Proving Temple's hypothesis for ¹Ag, ³B₃u and ³B₂u in two electrons on four charges 1/2 (60° rhombus, R = 3 bohr)

Two electrons move in the continuum around fixed point charges: X(1), X(2), X(3) and X(4) go round a rhombus of side R, whose angle at X(1) is 60°, where R = 3. In atomic units Ĥ = h₁ + h₂ + 1/r₁₂, with h = −∇²/2 − (1/2)/r_X(1) − (1/2)/r_X(2) − (1/2)/r_X(3) − (1/2)/r_X(4). Energies omit the Coulomb energy among the centres, 5·(1/4)/3 + (1/4)/5.196 ≈ 0.465. The point group is D2h, with X(1) at (2.60, 0, 0), X(2) at (0, 1.50, 0), X(3) at (−2.60, 0, 0) and X(4) at (0, −1.50, 0). In each of the sectors ¹Ag (totally symmetric), ³B₃u (transforming like x) and ³B₂u (transforming like y), the levels are E₀ ≤ E₁ ≤ …, with each multiplet counted once. How much repulsion must a bound on E₁ keep for Temple's inequality to bound E₀?

Bounds are rounded outwards (lower ones and ρ down, upper ones up). Gaps and widths come from the printed numbers, and the gaps are rounded up.

For a normalized ψ of K symmetrized correlated Gaussians, λ = ⟨Ĥ⟩ is an upper bound and r = (Ĥ − λ)ψ is the residual. If λ < ρ ≤ E₁, then (Ĥ − E₀)(Ĥ − ρ) ≥ 0, which gives Temple's E₀ ≥ λ − ‖r‖²/(ρ − λ). Even with half its kinetic energy, h is certified to stay above −0.84. So with T the electrons' kinetic energy and any s > 0, Ĥ + c ≥ (T + s)/2 for c = 1.68 + s/2. Dividing the product by Ĥ + c discounts the residual's short wavelengths, and gives the weighted bound E₀ ≥ λ − μ(ρ + c)/(ρ − λ) for a certified μ ≥ 2⟨r|(T + s)⁻¹|r⟩. Both norms are rounded up far enough to cover the rounding of λ.

The states of h below −0.091 are counted by the eigenvalues above 1 of its Birman–Schwinger kernel. Expanding that in 1540 Sturmians, with a bound on the rest, shows that eigenvalue number 31 is at most 0.97, so there are only 30: 8×ag + 5×b₃u + 5×b₂u + 5×b₁u + 2×b₁g + 2×b₂g + 2×b₃g + au. Gaussian orbitals |i⟩ approximate those, and 3×ag + 2×b₃u + b₁g + b₂g + b₃g + b₂u + b₁u more allow for correlation. Bounds on their residuals prove h ≥ Σ eᵢ|i⟩⟨i| − 0.091(1 − P), where P projects on all 40. These are the main ones used below, with their radius about the centre of charge, their mean inverse distance from each kind of centre (which shows where they sit) and their e:

orbital | √⟨r²⟩ | ⟨1/r_X(1)⟩ | ⟨1/r_X(2)⟩ | e
1ag | 2.39 | 0.39 | 0.51 | −0.6729
1b₃u | 3.42 | 0.45 | 0.32 | −0.4661
1b₂u | 3.33 | 0.28 | 0.46 | −0.4199
2ag | 4.8 | 0.31 | 0.29 | −0.3010
3ag | 5.6 | 0.24 | 0.23 | −0.2540
2b₃u | 7.6 | 0.19 | 0.16 | −0.2021
4ag | 6.2 | 0.18 | 0.20 | −0.2018
2b₂u | 7.6 | 0.16 | 0.20 | −0.1974
5ag | 10 | 0.14 | 0.14 | −0.1536
3b₃u | 8.8 | 0.14 | 0.14 | −0.1322
3b₂u | 9.1 | 0.14 | 0.13 | −0.1303
4b₃u | 9.6 | 0.12 | 0.12 | −0.1241
4b₂u | 9.9 | 0.11 | 0.12 | −0.1208
5b₃u | 13 | 0.11 | 0.10 | −0.1152
5b₂u | 13 | 0.10 | 0.12 | −0.1143

Without repulsion a configuration has its bare energy, the sum of its e. A state with an electron outside P is only known to lie above −0.6729 − 0.091 = −0.7639, a ceiling on every bound from these orbitals. Bazley's projection restores part of the repulsion: by Cauchy–Schwarz, 1/r₁₂ is at least the operator that is (Q r₁₂ Q)⁻¹ on a set Q of configurations and 0 elsewhere, so that replacement lowers every level. A bound is set either by an eigenvalue of the matrix inside Q or by something left outside. Q starts from the lowest two configurations. Each later step adds the lowest one outside if that holds the bound down, and otherwise the one that gains most at that step. The first few give a certificate: with their bare energies D on a diagonal and a rounded matrix M ≥ Q r₁₂ Q, completing squares in D + M⁻¹ − x leaves as many negative ones as there are eigenvalues below x. That is done with the exact M⁻¹ and shown rounded, without terms under 0.0005, and rounding M and x can leave it a little below the table's row for the same configurations. The conclusions use each table's last row, and not these short certificates. Each table also shows how far below λ the two bounds on E₀ fall with that ρ, rounded up.

¹Ag has 11·12/2 (ag⊗ag) + 7·8/2 (b₃u⊗b₃u) + 6·7/2 (b₂u⊗b₂u) + 6·7/2 (b₁u⊗b₁u) + 3·4/2 (b₁g⊗b₁g) + 3·4/2 (b₂g⊗b₂g) + 3·4/2 (b₃g⊗b₃g) + 1·2/2 (au⊗au) = 155 configurations. With K = 256 (140 s), λ = −0.99981870, ‖r‖² = 0.000641, s = 0.5, c = 1.93 and μ = 2.18×10⁻⁷.

added to Q | its bare energy | ρ set by | ρ | ρ − λ | Temple gap | weighted gap
nothing |  | 1ag 2ag | −0.974 | 0.02581870 | 0.0249 | 0.00000808
(1ag)² | −0.6729 − 0.6729 = −1.3458 | 1ag 2ag | −0.974 | 0.02581870 | 0.0249 | 0.00000808
1ag 2ag | −0.6729 − 0.3010 = −0.9739 | (1b₃u)² | −0.933 | 0.06681870 | 0.00960 | 0.00000326
(1b₃u)² | −0.4661 − 0.4661 = −0.9322 | 1ag 3ag | −0.927 | 0.07281870 | 0.00881 | 0.00000301
1ag 3ag | −0.6729 − 0.2540 = −0.9269 | 1ag 4ag | −0.875 | 0.12481870 | 0.00514 | 0.00000185
1ag 4ag | −0.6729 − 0.2018 = −0.8747 | (1b₂u)² | −0.840 | 0.15981870 | 0.00402 | 0.00000149
(1b₂u)² | −0.4199 − 0.4199 = −0.8398 | 1ag 5ag | −0.827 | 0.17281870 | 0.00371 | 0.00000140
all 155 |  | Q's matrix | −0.767 | 0.23281870 | 0.00276 | 0.00000109

Dropping the repulsion already gives ρ > λ. For the first three, with x = −0.763:

rows of M | rows of M⁻¹, to four decimals | diagonal of D + M⁻¹ − x
3.10  −0.74  0.60 | 0.3402  0.0442  −0.0367 | −0.2426
−0.74  4.86  −1.01 | 0.0442  0.2219  0.0454 | 0.0110
0.60  −1.01  4.35 | −0.0367  0.0454  0.2455 | 0.0763

The quadratic form is about −0.243(v₁ − 0.182v₂ + 0.151v₃)² + 0.0818(v₃ + 0.474v₂)² + 0.0007v₂². Outside Q nothing is below 1ag 3ag at −0.9269, so E₁ ≥ −0.9269.

³B₃u has 11·7 (ag⊗b₃u) + 6·3 (b₂u⊗b₁g) + 6·3 (b₁u⊗b₂g) + 3·1 (b₃g⊗au) = 116 configurations. With K = 256 (130 s), λ = −0.90191078, ‖r‖² = 0.000499, s = 0.5, c = 1.93 and μ = 1.86×10⁻⁷.

added to Q | its bare energy | ρ set by | ρ | ρ − λ | Temple gap | weighted gap
nothing |  | 1ag 2b₃u | −0.875 | 0.02691078 | 0.0186 | 0.00000730
1ag 1b₃u | −0.6729 − 0.4661 = −1.1390 | 1ag 2b₃u | −0.875 | 0.02691078 | 0.0186 | 0.00000730
1ag 2b₃u | −0.6729 − 0.2021 = −0.8750 | 1ag 3b₃u | −0.806 | 0.09591078 | 0.00521 | 0.00000218
1ag 3b₃u | −0.6729 − 0.1322 = −0.8051 | 1ag 4b₃u | −0.797 | 0.10491078 | 0.00476 | 0.00000201
1ag 4b₃u | −0.6729 − 0.1241 = −0.7970 | 1ag 5b₃u | −0.789 | 0.11291078 | 0.00442 | 0.00000188
1ag 5b₃u | −0.6729 − 0.1152 = −0.7881 | 1b₃u 2ag | −0.768 | 0.13391078 | 0.00373 | 0.00000162
1b₃u 2ag | −0.4661 − 0.3010 = −0.7671 | ceiling | −0.764 | 0.13791078 | 0.00362 | 0.00000158

Dropping the repulsion already gives ρ > λ. For the first three, with x = −0.739:

rows of M | rows of M⁻¹, to four decimals | diagonal of D + M⁻¹ − x
4.46  −0.68  −0.06 | 0.2274  0.0205  0.0016 | −0.1726
−0.68  7.54  0.01 | 0.0205  0.1345  0.0000 | −0.0015
−0.06  0.01  8.59 | 0.0016  0.0000  0.1164 | 0.0503

The quadratic form is about −0.173(v₁ − 0.119v₂ − 0.009v₃)² + 0.0503(v₃ + 0.003v₂)² + 0.0009v₂². Outside Q nothing is below 1ag 4b₃u at −0.7970, so E₁ ≥ −0.797.

³B₂u has 11·6 (ag⊗b₂u) + 7·3 (b₃u⊗b₁g) + 6·3 (b₁u⊗b₃g) + 3·1 (b₂g⊗au) = 108 configurations. With K = 256 (120 s), λ = −0.84803615, ‖r‖² = 0.000655, s = 0.5, c = 1.93 and μ = 5.53×10⁻⁷.

added to Q | its bare energy | ρ set by | ρ | ρ − λ | Temple gap | weighted gap
nothing |  | 1ag 2b₂u | −0.871 | −0.02296385 | no bound | no bound
1ag 1b₂u | −0.6729 − 0.4199 = −1.0928 | Q's matrix | −0.860 | −0.01196385 | no bound | no bound
1ag 2b₂u | −0.6729 − 0.1974 = −0.8703 | 1ag 3b₂u | −0.804 | 0.04403615 | 0.0149 | 0.00001415
1ag 3b₂u | −0.6729 − 0.1303 = −0.8032 | 1ag 4b₂u | −0.794 | 0.05403615 | 0.0122 | 0.00001163
1ag 4b₂u | −0.6729 − 0.1208 = −0.7937 | 1ag 5b₂u | −0.788 | 0.06003615 | 0.0110 | 0.00001052
1ag 5b₂u | −0.6729 − 0.1143 = −0.7872 | ceiling | −0.764 | 0.08403615 | 0.00780 | 0.00000768

In this order it takes two configurations to lift ρ above λ. For the first three, with x = −0.731:

rows of M | rows of M⁻¹, to four decimals | diagonal of D + M⁻¹ − x
4.29  −0.77  −0.02 | 0.2375  0.0245  0.0012 | −0.1243
−0.77  7.48  −0.24 | 0.0245  0.1363  0.0037 | −0.0030
−0.02  −0.24  8.86 | 0.0012  0.0037  0.1130 | 0.0408

The quadratic form is about −0.124(v₁ − 0.197v₂ − 0.010v₃)² + 0.0408(v₃ + 0.098v₂)² + 0.0015v₂². Outside Q nothing is below 1ag 4b₂u at −0.7937, so E₁ ≥ −0.7937.

Below, E₀ is enclosed by λ and the smallest gap. Separate Ritz calculations bound E₁ from above. The width of E₀'s enclosure is given relative to the ionization energy (the ion's ground energy, from a separate trial function, less this level's upper bound: −0.673 + 0.999 = 0.326 for ¹Ag, −0.673 + 0.901 = 0.228 for ³B₃u, −0.673 + 0.848 = 0.175 for ³B₂u).

sector | leading configurations of E₀ → E₁ (uncertified) | E₀ | width | E₁ | E₁ − E₀
¹Ag | (1ag)² (86%) → 1ag 2ag (37%) | [−0.99981979, −0.99981870] | 0.00033% | [−0.767, −0.763] | [0.232, 0.237]
³B₃u | 1ag 1b₃u (94%) → not identified | [−0.90191236, −0.90191078] | 0.00069% | [−0.764, −0.741] | [0.137, 0.161]
³B₂u | 1ag 1b₂u (91%) → not identified | [−0.84804383, −0.84803615] | 0.0044% | [−0.764, −0.736] | [0.084, 0.113]

The second Ritz value of ψ's Gaussians, −0.758 in ¹Ag and −0.738 in ³B₃u, is above E₁ and would be a false ρ. The lowest triplet is ³B₃u, as the same methods give ³B₂u ≥ −0.84804383, ³B₁u ≥ −0.7957, ³Ag ≥ −0.7836 and at least −0.7639 in every other sector.